Moment hierarchy for the mixed-spin (1/2, 1) Heisenberg model on a planar tiling (4³; 4⁴; 4⁵), J = (0.2, −0.5, −1)

Spins 1/2 (A and B sites) and 1 (C sites) sit on an infinite planar tiling with the polygons (4³; 4⁴; 4⁵) around its vertices. Its 2D cell has five sites (A1, A2, B, C1, C2), and B(1,0) is B shifted by (1,0) cells. Each cell's ten bonds form three symmetry classes:
class 1, J₁ = 0.2: A1–B, A1–B(1,0), A2–B(0,1), A2–B(1,1) (making one-dimensional strands)
class 2, J₂ = −0.5: A1–C2, A1–C2(−1,0), A2–C1, A2–C1(1,0) (making chains)
class 3, J₃ = −1: A1–C1, A2–C2 (making dimers)
H = Σ J Sᵢ·Sⱼ counts each bond once, with ħ = 1. Bound the ground-state energy per site, e.

Bounds and proved ranges are rounded outwards (lower ends down, upper ends up), and a tiny safety margin can shift even round values. Gaps and percentages come from the printed numbers.

Let c₁, c₂, c₃ be the means of ⟨S·S⟩ over each class. Then e = 0.16 c₁ − 0.4 c₂ − 0.4 c₃. Squares give a first bound. Their four-spin terms cancel by S×S = iS, and an unbonded pair is given its extreme S·S.
Let S be B's spin, and L₁ the sum over A1, A1(−1,0), A2(0,−1), A2(−1,−1). For U = −3S − 0.5 L₁ + iS×L₁ and V = 1.5 + S·L₁,
  0 ≤ U†·U + V² = 9 + 10S·L₁ + L₁².
On average S·L₁ = 4c₁ and L₁² ≤ 6, so 40c₁ ≥ −15.
Multiplying by 0.004 gives e ≥ −0.06 + R, with the remainder R = −0.4 c₂ − 0.4 c₃. Since c₂ ≤ 1/2 and c₃ ≤ 1/2, R ≥ −0.4. So e ≥ −0.4600.

Any state bounds e from above. These repeat a unit along the given cell vectors, perhaps with commuting or disjoint gates on top, so that interval arithmetic can evaluate them on the infinite lattice.
optimized unit | repeated by | e ≤
five unentangled spins | (1,0) (0,1) | −0.44 + 10⁻⁶
five spins with 10 commuting gates exp(−iθSᶻSᶻ), one a bond, in local axes | (1,0) (0,1) | −0.4432
one 10-site cluster | (2,0) (1,−1) | −0.4423
two 10-site clusters joined by four 4-site gates | (3,−1) (1,1) | −0.4441

The matrix ⟨P†Q⟩ over any list of operators is positive semidefinite in every state. A ground state averaged over symmetries keeps its energy, so entries can be equated under translations and 4 point operations, and many vanish or coincide by spin symmetries and time reversal. Optimizing over the remaining entries, or moments, is a semidefinite program, whose dual certificate is verified in interval arithmetic. Lists are centred on A1, B and C1, with 1 included, and reach is the sum of an operator's sites' distances from the centre, in bonds. For example, with A1, B, C2 as sites 0 to 2, the matrix's real part, summed over components, includes
P \ Q | S₀ | S₁ | S₂ | iS₀×S₁ | iS₀×S₂
S₀ | 3/4 | c₁ | c₂ | −c₁ | −c₂
S₁ | c₁ | 3/4 | ⟨S₁·S₂⟩ | c₁ | 0
S₂ | c₂ | ⟨S₁·S₂⟩ | 2 | 0 | c₂
iS₀×S₁ | −c₁ | c₁ | 0 | 3/8 − (1/2)c₁ | (1/2)⟨S₁·S₂⟩
iS₀×S₂ | −c₂ | 0 | c₂ | (1/2)⟨S₁·S₂⟩ | 1 − (1/2)c₂

rung | operators added (how many at each centre) | moments | e ≥ | relative gap to −0.4441 | uncertified c₁, c₂, c₃ | seconds
1 | Sᵢ to reach 1 (6+5+4) | 13 | −1.0998 | 148% | −0.75, 1.22, 1.22 | <0.1
2 | Sᵢ to reach 4 (43+45+48) | 135 | −1.0998 | 148% | −0.75, 1.22, 1.22 | <0.1
3 | Sᵢ·Sⱼ on bonds to reach 3 (17+20+15) | 202 | −0.4798 | 8.0% | −0.50, 0.50, 0.50 | <0.1
4 | Sᵢ×Sⱼ on bonds to reach 3 (17+20+15) | 327 | −0.4500 | 1.3% | −0.32, 0.50, 0.50 | 0.1
5 | rank-2 SᵢSⱼ on bonds to reach 3 (17+20+15) | 327 | −0.4500 | 1.3% | −0.32, 0.50, 0.50 | 0.2
6 | products of spins two steps apart to reach 2 (51+54+36) | 795 | −0.4458 | 0.38% | −0.30, 0.50, 0.50 | 0.5
7 | three-spin products to reach 2 (40+24+12) | 1303 | −0.4457 | 0.36% | −0.30, 0.50, 0.50 | 1
8 | Sᵢ to reach 5 (69+63+65); Sᵢ·Sⱼ on bonds to reach 7 (70+70+70); Sᵢ×Sⱼ on bonds to reach 5 (40+42+35); rank-2 SᵢSⱼ on bonds to reach 5 (40+42+35); three-spin products to reach 4 (108+104+72) | 4423 | −0.4455 | 0.32% | −0.30, 0.50, 0.50 | 39
Rank 2 is the symmetric traceless part of the tensor product, and pairs two steps apart get all three products. Three-spin products live on connected triples, as Sᵢ(Sⱼ·Sₖ) and Sᵢ·(Sⱼ×Sₖ). The levels of a four-arm star require 4c₁ ≥ −1.5, but rungs 1, 2 and 3 have −3.00, −3.00 and −2.00. Rung 4 has −1.28.

Starting from rung 7's −0.4457, each group of operators is either dropped or extended by one shell, and the extensions' gains were used to choose rung 8:
operators | e ≥ if dropped | next reach (how many) | moments | e ≥ if extended
Sᵢ | −0.4469 | 5 (69+63+65) | 1918 | −0.4457
Sᵢ·Sⱼ on bonds | −0.4457 | 5 (40+42+35) | 1585 | −0.4457
Sᵢ×Sⱼ on bonds | −0.4463 | 5 (40+42+35) | 1865 | −0.4456
rank-2 SᵢSⱼ on bonds | −0.4457 | 5 (40+42+35) | 2147 | −0.4457
products of spins two steps apart | −0.4476 | 4 (171+180+141) | 2988 | −0.4456
three-spin products | −0.4458 | 3 (88+88+60) | 1888 | −0.4456
Dropping products of spins two steps apart costs most, 0.0019 or 119% of that rung's gap. Adding Sᵢ·Sⱼ on bonds gained 0.62 at first, but none of that is lost by dropping them now.

Rung 8 raises the −0.4600 worked out above to −0.4455, with a separate certificate that isn't printed. So −0.4455 ≤ e ≤ −0.4441. Quantum Monte Carlo on 900 sites at temperature 1/120 (after a run at 1/20 came out above the upper bound) gives an uncertified −0.4449 ± 0.0001. Minimizing and maximizing a mean under rung 7 and e ≤ −0.4441 bounds it too.
symmetry-averaged mean | rung 8, uncertified | best trial state | proved range
c₁ | −0.298 | −0.293 | −0.320 to −0.276
c₂ | 0.497 | 0.497 | ≥ 0.488
c₃ | 0.498 | 0.497 | ≥ 0.490
S·S on A1–A2 (2 steps) | 0.246 | not run | ≥ 0.234
S·S on A1–A1(1,0) (2 steps) | 0.247 | not run | ≥ 0.235
S·S on A1–C1(1,0) (3 steps) | 0.495 | not run | ≥ 0.472
S·S on A1–B(0,1) (3 steps) | −0.255 | not run | not run
S·S on A1–A2(1,0) (4 steps) | 0.244 | not run | not run

At other values of J₁, rung 7 and a state with commuting gates, its repeating unit and angles chosen afresh for each row, give these bounds, beside the rung's uncertified means:
J₁ | e ≥ | e ≤ | relative gap | c₁ | c₂ | c₃ | S·S on A1–A2
−0.4 | −0.4801 | −0.4799 | 0.042% | 0.25 | 0.50 | 0.50 | 0.25
−0.2 | −0.4401 | −0.4399 | 0.045% | 0.25 | 0.50 | 0.50 | 0.25
0 | −0.4001 | −0.3999 | 0.050% | −0.06 | 0.50 | 0.50 | 0.25
0.4 | −0.4953 | −0.4910 | 0.88% | −0.32 | 0.49 | 0.49 | 0.24
0.6 | −0.5471 | −0.5412 | 1.1% | −0.33 | 0.49 | 0.49 | 0.23
1 | −0.6549 | −0.6455 | 1.5% | −0.34 | 0.47 | 0.48 | 0.22